Casimir bounds for Fe₇Mn₄ as an 11-site fragment of the triangular lattice

Sites 1, 3, 9, 11 are Mn³⁺ (s = 2); sites 2, 4…8, 10 are Fe³⁺ (s = 5/2). H = Σ J Sᵢ·Sⱼ over 18 bonds (model values, cm⁻¹):
J = 20 on 1–4, 1–5, 2–3, 3–7, 3–8, 4–9, 5–9, 7–11, 8–11, 10–11
J = 10 on 2–6, 2–7, 4–5, 5–6, 6–7, 6–10, 7–8, 7–10
Bound E₀, the lowest of its 1.7×10⁸ energies, by splitting H into solvable pieces.

Bounds, including those in the coupled state's steps, are rounded outwards (lower ones down, upper ones up). Gaps, the slack and its shares come from the printed numbers.

If H is a sum of pieces, E₀ is at least the sum of their lowest eigenvalues. S(A) sums the spins on the sites A, so S(A)² = Σ s(s+1) + 2Σ Sᵢ·Sⱼ. Two such spins of sizes a and b, coupled to c (written a ⊗ b → c), have S(A)·S(B) = [c(c+1) − a(a+1) − b(b+1)]/2. Images are under the 4 symmetries generated by (2 10)(3 11) and (1 9).

Minimizing each bond, E₀ ≥ −10×20×2×(5/2 + 1) − 8×10×(5/2)×(5/2 + 1) = −2100. That would need S₇·S(2,3,6,8,10,11) = −4×8.75 − 2×7 = −49, below its minimum −37.5.

A star is a site with some of its neighbours. A linear program shares the couplings among stars:
  5 S₇·S(2,3,6,8,10,11) ≥ −5×(5/2)×(14 + 1) = −187.5
  5 S₅·S(1,4,6,9) ≥ −5×(5/2)×(9 + 1) = −125
  5 S₆·S(2,5,7,10) ≥ −5×(5/2)×(10 + 1) = −137.5
  5 S₂·S(3,6,7) ≥ −5×(5/2)×(7 + 1) = −100; likewise S₁₀·S(6,7,11)
  15 S₃·S(2,7,8) ≥ −15×2×(15/2 + 1) = −255; likewise S₁₁·S(7,8,10)
  5 S₄·S(1,5,9) ≥ −5×(5/2)×(13/2 + 1) = −93.75
  5 S₈·S(3,7,11) ≥ −5×(5/2)×(13/2 + 1) = −93.75
  15 S₁·S(4,5) ≥ −15×2×(5 + 1) = −180; likewise S₉·S(4,5)
Pairs in several pieces get their full J: 15 + 5 = 20 on 1–4, 1–5, 2–3, 3–7, 3–8; 2×5 = 10 on 2–6, 2–7, 4–5, 5–6, 6–7, 7–8 (and pairs equivalent by symmetry). So E₀ ≥ −187.5 − 125 − 137.5 − 2×100 − 2×255 − 93.75 − 93.75 − 2×180 = −1707.5. No weights do better: ⟨Sᵢ·Sⱼ⟩ = −6.25 on 1–4, 2–7, 4–5, 4–9, 7–10; −5.75 on 1–5, 5–9; −6.875 on 2–3, 2–6, 6–10, 10–11; −5 on 3–7, 7–11; −5.125 on 3–8, 8–11; −7.25 on 5–6; −6.5 on 6–7; −8.5 on 7–8 obeys all such inequalities at this energy. But it makes S(2,6,7)² = 26.25 + 2×(−6.875 − 6.25 − 6.5) = −13, below its minimum 0.75.

Adding triangles:
  10 S₃·S(2,7,8) ≥ −10×2×(15/2 + 1) = −170; likewise S₁₁·S(7,8,10)
  5 S₅·S(1,6,9) ≥ −5×(5/2)×(13/2 + 1) = −93.75
  5 S₆·S(2,5,10) ≥ −5×(5/2)×(15/2 + 1) = −106.25
  10 S₁·S(4,5) ≥ −10×2×(5 + 1) = −120; likewise S₉·S(4,5)
  2.5 S(1,4,5)² ≥ 0; likewise S(4,5,9)²
  2.5 S(2,3,7)² ≥ 0; likewise S(7,10,11)²
  2.5 S(2,6,7)² ≥ 2.5×(1/2)×(3/2) = 1.875; likewise S(6,7,10)²
  5 S₃·S(2,8) ≥ −5×2×(5 + 1) = −60; likewise S₁₁·S(8,10)
  2.5 S(3,7,8)² ≥ 0; likewise S(7,8,11)²
  5 S₄·S(1,9) ≥ −5×(5/2)×(4 + 1) = −62.5
Pairs in several pieces get their full J: 10 + 2×5 = 20 on 1–4, 1–5, 2–3, 3–7, 3–8; 2×5 = 10 on 2–6, 2–7, 4–5, 5–6, 6–7, 7–8 (and pairs equivalent by symmetry). Subtract the squares' s(s+1) terms, 15×6 + 45×8.75 = 483.75. So E₀ ≥ −2×170 − 93.75 − 106.25 − 2×120 + 2×1.875 − 2×60 − 62.5 − 483.75 = −1442.5. Bicliques such as S(1,9)·S(4,5) gain nothing.

S(A)², S(B)² and S(A)·S(B) commute, so mixed pieces are solvable too, bonded or not:
  −2.4 S₅·S(2,6,7,10) + 0.6 S(2,6,7,10)² is least at 5/2 ⊗ 5 → 15/2: −2.4×12.5 + 0.6×30 = −12
  8.8 S₆·S(2,5,7,10) + 1.2 S(2,5,7,10)² is least at 5/2 ⊗ 9 → 13/2: 8.8×(−25) + 1.2×90 = −112
  20 S₃·S(2,7,8) + 2.9 S(2,7,8)² is least at 2 ⊗ 13/2 → 9/2: 20×(−15) + 2.9×48.75 = −158.625 [2 images]
  3.6 S₅·S(1,6,9) ≥ −3.6×(5/2)×(13/2 + 1) = −67.5
  −1.6 S₈·S(2,7,10) + 0.3 S(2,7,10)² is least at 5/2 ⊗ 13/2 → 9: −1.6×16.25 + 0.3×48.75 = −11.375
  16.4 S₁·S(4,5) + 2.5 S(4,5)² is least at 2 ⊗ 5 → 3: 16.4×(−12) + 2.5×30 = −121.8 [2 images]
  3.6 S₄·S(1,9) ≥ −3.6×(5/2)×(4 + 1) = −45
  −4.2 S₂·S₈ ≥ −4.2×(5/2)×(5/2) = −26.25; likewise S₈·S₁₀
  −4.2 S₂·S₁₀ ≥ −4.2×(5/2)×(5/2) = −26.25
Pairs in several pieces get their full J: 16.4 + 3.6 = 20 on 1–4, 1–5; 2.4 − 2.4 = 0 on 2–5, 5–7; 8.8 + 1.2 = 10 on 2–6, 6–7; 5.8 + 2.4 + 1.2 + 0.6 = 10 on 2–7; 5.8 − 1.6 − 4.2 = 0 on 2–8; 2.4 + 1.2 + 0.6 − 4.2 = 0 on 2–10; 2×5 = 10 on 4–5; 8.8 + 3.6 − 2.4 = 10 on 5–6; 2×5.8 − 1.6 = 10 on 7–8 (and pairs equivalent by symmetry). Subtract the squares' s(s+1) terms, 35.5×8.75 = 310.625. So E₀ ≥ −12 − 112 − 2×158.625 − 67.5 − 11.375 − 2×121.8 − 45 − 2×26.25 − 26.25 − 310.625 = −1198.1.

Any state's mean energy bounds E₀ from above. A collinear state with 2, 4, 5, 7, 8, 10 down frustrates 2–7, 4–5, 7–8, 7–10 and gives −10×100 − 4×62.5 + 4×62.5 = −1000. In a coupled state Sᵢ acts as gᵢS(A) (projection theorem), with g = 1 at first. Joining A to B adds the energy K times the product S(A)·S(B), where K = Σ J gᵢgⱼ over the bonds between them:
  Align S(1,9) to 4: g = 1/2.
  Align S(2,7,8) to 15/2: g = 1/3, inner bonds 2×10×6.25 = 125.
  Align S(4,5) to 5: g = 1/2, inner bonds 10×6.25 = 62.5.
  S(2,7,8) with S₃, 15/2 ⊗ 2 → 11/2: product (35.75 − 63.75 − 6)/2 = −17, K = 3×20×(1/3) = 20, energy −340; g scales by (63.75 − 17)/35.75 = 17/13 and −4/13.
  S(1,9) with S(4,5), 4 ⊗ 5 → 1: product (2 − 20 − 30)/2 = −24, K = 4×20×(1/2)×(1/2) = 20, energy −480; g scales by (20 − 24)/2 = −2 and 3.
  S(2,3,7,8) with S₁₀, 11/2 ⊗ 5/2 → 8: product (72 − 35.75 − 8.75)/2 = 13.75, K = 10×(17/39) = 170/39, energy 4675/78; g scales by (35.75 + 13.75)/72 = 11/16 and 5/16.
  S(2,3,7,8,10) with S₁₁, 8 ⊗ 2 → 6: product (42 − 72 − 6)/2 = −18, K = 2×20×(187/624) + 20×(5/16) = 2845/156, energy −8535/26; g scales by (72 − 18)/42 = 9/7 and −2/7.
  S(1,4,5,9) with S(2,3,7,8,10,11), 1 ⊗ 6 → 7: product (56 − 2 − 42)/2 = 6, K = 0, energy 0; g scales by (2 + 6)/56 = 1/7 and 6/7.
  S(1…5,7…11) with S₆, 7 ⊗ 5/2 → 9/2: product (24.75 − 56 − 8.75)/2 = −20, K = 2×10×(1683/5096) + 10×(3/14) + 10×(135/392) > 12.191, energy < −243.8.
So E₀ ≤ 125 + 62.5 − 340 − 480 + 4675/78 − 8535/26 − 243.8 < −1144.6, with S = 9/2.

method | certified E₀ | relative gap to −1171.8
18 bonds | ≥ −2100.0 | 79%
+ 105 stars | ≥ −1707.5 | 46%
+ 8 triangles | ≥ −1442.5 | 23%
+ 7 bicliques | ≥ −1442.5 | 23%
12 pieces as above | ≥ −1198.1 | 2.2%
best mixed pieces found on pairs, ≤ 6 connected sites, stars or bicliques (0.7 s) | ≥ −1198.0 | 2.2%
SDP, ⟨O†O⟩ ≥ 0 for O linear in the spins (32 moments, <0.1 s) | ≥ −1450.5 | 24%
SDP, O quadratic (696 moments, 0.6 s) | ≥ −1175.5 | 0.32%
collinear | ≤ −1000.0 | 15%
coupled | ≤ −1144.6 | 2.3%
matrix-product state (80 multiplets kept, S = 7/2, 3 s) | ≤ −1171.8 | 0

Uncertified ⟨Sᵢ·Sⱼ⟩, averaged over images, in the matrix-product state (coupled state in brackets): −6.09 (−6.00) on 1–4, −5.74 (−6.00) on 1–5, −5.23 (−5.65) on 2–3, −6.42 (−6.75) on 2–6, 2.38 (6.12) on 2–7, −4.31 (−5.53) on 3–7, −5.47 (−5.53) on 3–8, 6.10 (6.25) on 4–5, −6.16 (−4.29) on 5–6, −4.87 (−6.61) on 6–7, 3.21 (6.25) on 7–8. The last split's slack, −1171.8 + 1198.1 = 26.3, divides among its pieces by how far their means in that state (from unrounded correlations) exceed their minima:
piece | mean | minimum | share with images
−2.4 S₅·S(2,6,7,10) + 0.6 S(2,6,7,10)² | −4.7 | −12 | 28%
3.6 S₅·S(1,6,9) | −63.5 | −67.5 | 15%
16.4 S₁·S(4,5) + 2.5 S(4,5)² | −119.84 | −121.8 | 15%
20 S₃·S(2,7,8) + 2.9 S(2,7,8)² | −157.14 | −158.625 | 11%
−4.2 S₂·S₈ | −25.0 | −26.25 | 10%
8.8 S₆·S(2,5,7,10) + 1.2 S(2,5,7,10)² | −110.4 | −112 | 6%
−1.6 S₈·S(2,7,10) + 0.3 S(2,7,10)² | −9.9 | −11.375 | 6%
−4.2 S₂·S₁₀ | −24.9 | −26.25 | 5%
3.6 S₄·S(1,9) | −43.9 | −45 | 4%